Sharing out the kinetic energy in H₆⁵⁺ as a piece of the face-centred cubic lattice

Nuclei 1–6, each of charge 1, are fixed at (0,0,1), (0,1,0), (0,1,2), (1,1,1), (2,0,1) and (2,2,1), in units of 2.5/√2. An electron in ℝ³, at distances r₁, …, r₆ from them, has H = −½Δ − 1/r₁ − … − 1/r₆ in atomic units. How well do fragments of fewer than 6 nuclei bound its ground energy E from below?

Bounds are rounded outwards (lower ones down, upper ones up). Gaps, and the percentages of them closed, come from the printed bounds.

The point group Cs makes the sites within {2,3} equivalent. The distances are
site | to 1 | to 2 | to 3 | to 4 | to 5 | to 6
1 | 0 | 2.5 | 2.5 | 2.5 | 3.54 | 5
2 | 2.5 | 0 | 3.54 | 2.5 | 4.33 | 4.33
4 | 2.5 | 2.5 | 2.5 | 0 | 2.5 | 2.5
5 | 3.54 | 4.33 | 4.33 | 2.5 | 0 | 3.54
6 | 5 | 4.33 | 4.33 | 2.5 | 3.54 | 0

If H is an average of Hamiltonians with charges on fewer sites, E is at least the average of their ground energies, since H's ground state is a trial state for each of these fragments. If each fragment's weight is shared among its images under Cs, it's enough to match the total charges 1 on {1}, 2 on {2,3}, 1 on {4}, 1 on {5} and 1 on {6}. Single atoms do best with charge 6 each and the weights 1/6, 1/3, 1/6, 1/6 and 1/6, which gives E ≥ −18. For more sites, a search with linear programs picks weights, and charges in steps of 0.5. Beyond pairs it skips some sets of sites, favouring the most spread out. Pairs are certified in spheroidal coordinates, larger fragments by Birman–Schwinger.

With nearest-neighbour pairs:
−½Δ − 2/r₁ − 4/r₂ (sites 2.5 apart) ≥ −8.801, weight 1/2
−½Δ − 2/r₄ − 4/r₅ (sites 2.5 apart) ≥ −8.801, weight 1/4
−½Δ − 2/r₄ − 4/r₆ (sites 2.5 apart) ≥ −8.801, weight 1/4
The charges add up: (1/2)(2) = 1 on {1}; (1/2)(4) = 2 on {2,3}; (1/4)(2) + (1/4)(2) = 1 on {4}; (1/4)(4) = 1 on {5}; (1/4)(4) = 1 on {6}. So E ≥ −(1/2)(8.801) − (1/4)(8.801) − (1/4)(8.801) ≥ −8.801.

With all pairs:
−½Δ − 3/r₁ − 3/r₆ (sites 5 apart) ≥ −5.101, weight 1/3
−½Δ − 3/r₂ − 3/r₄ (sites 2.5 apart) ≥ −5.735, weight 1/3
−½Δ − 3/r₂ − 3/r₅ (sites 4.33 apart) ≥ −5.194, weight 1/3
The charges add up: (1/3)(3) = 1 on {1}; (1/3)(3) + (1/3)(3) = 2 on {2,3}; (1/3)(3) = 1 on {4}; (1/3)(3) = 1 on {5}; (1/3)(3) = 1 on {6}. So E ≥ −(1/3)(5.101) − (1/3)(5.735) − (1/3)(5.194) ≥ −5.344.

With triples:
−½Δ − 2/r₁ − 2/r₄ − 2/r₆ (sites 2.5, 5, 2.5 apart) ≥ −3.632, weight 1/2
−½Δ − 2/r₂ − 2/r₃ − 2/r₅ (sites 3.54, 4.33, 4.33 apart) ≥ −3.076, weight 1/2
The charges add up: (1/2)(2) = 1 on {1}; (1/2)(4) = 2 on {2,3}; (1/2)(2) = 1 on {4}; (1/2)(2) = 1 on {5}; (1/2)(2) = 1 on {6}. So E ≥ −(1/2)(3.632) − (1/2)(3.076) ≥ −3.354.

With quadruples:
−½Δ − 1.5/r₁ − 1.5/r₂ − 1.5/r₃ − 1.5/r₆ (sites 2.5, 2.5, 5, 3.54, 4.33, 4.33 apart) ≥ −2.779, weight 2/15
−½Δ − 1.5/r₁ − 1.5/r₂ − 1.5/r₅ − 1.5/r₆ (sites 2.5, 3.54, 5, 4.33, 4.33, 3.54 apart) ≥ −2.607, weight 4/15
−½Δ − 2/r₁ − 2/r₄ − 2/r₆ (sites 2.5, 5, 2.5 apart) ≥ −3.632, weight 1/5
−½Δ − 1.5/r₂ − 1.5/r₃ − 1.5/r₄ − 1.5/r₅ (sites 3.54, 2.5, 4.33, 2.5, 4.33, 2.5 apart) ≥ −2.986, weight 2/5
The charges add up: (2/15)(1.5) + (4/15)(1.5) + (1/5)(2) = 1 on {1}; (2/15)(3) + (4/15)(1.5) + (2/5)(3) = 2 on {2,3}; (1/5)(2) + (2/5)(1.5) = 1 on {4}; (4/15)(1.5) + (2/5)(1.5) = 1 on {5}; (2/15)(1.5) + (4/15)(1.5) + (1/5)(2) = 1 on {6}. So E ≥ −(2/15)(2.779) − (4/15)(2.607) − (1/5)(3.632) − (2/5)(2.986) ≥ −2.987.

All 6 nuclei together, with 10 Sturmian shells each, give −2.554 ≤ E ≤ −2.542 in 2.6 s. Gaps are measured from −2.542.
fragments | site sets tried | lower | gap/(−E) | previous gap closed | added time
atoms | 5 | −18 | 608% | – | –
nearest-neighbour pairs | 5 | −8.801 | 246% | 60% | 0.3 s
all pairs | 11 | −5.344 | 110% | 55% | 0.3 s
triples | 10 | −3.354 | 32% | 71% | 9.2 s
quadruples | 7 | −2.987 | 18% | 45% | 17 s

By weight, the chosen pairs are 3.94 apart, against 3.36 over all 15 pairs. Searching again without one pair and its equivalents takes −5.344 to −5.396 for {2,5}, −5.375 for {1,6} and −5.375 for {2,4}. The pair bound lets each fragment choose its own state, with these uncertified moments:
state | ⟨−½Δ⟩ | ⟨1/r⟩ at 1 | ⟨1/r⟩ at 2,3 | ⟨1/r⟩ at 4 | ⟨1/r⟩ at 5 | ⟨1/r⟩ at 6
{1,6}, charges 3, 3 | 4.50 | 1.60 | – | – | – | 1.60
{2,4}, charges 3, 3 | 4.33 | – | 1.68 | 1.68 | – | –
{2,5}, charges 3, 3 | 4.50 | – | 1.61 | – | 1.61 | –
all 6 | 0.56 | 0.545 | 0.460 | 0.931 | 0.376 | 0.334
On average they pay 4.44 of kinetic energy for 9.78 of attraction, where the real state pays 0.56 for 3.1.

The nuclei repel by at least 4.772, so the −3.354 from triples, unlike the atoms' bound, puts this geometry above −0.5, the energy of hydrogen and 5 distant bare nuclei.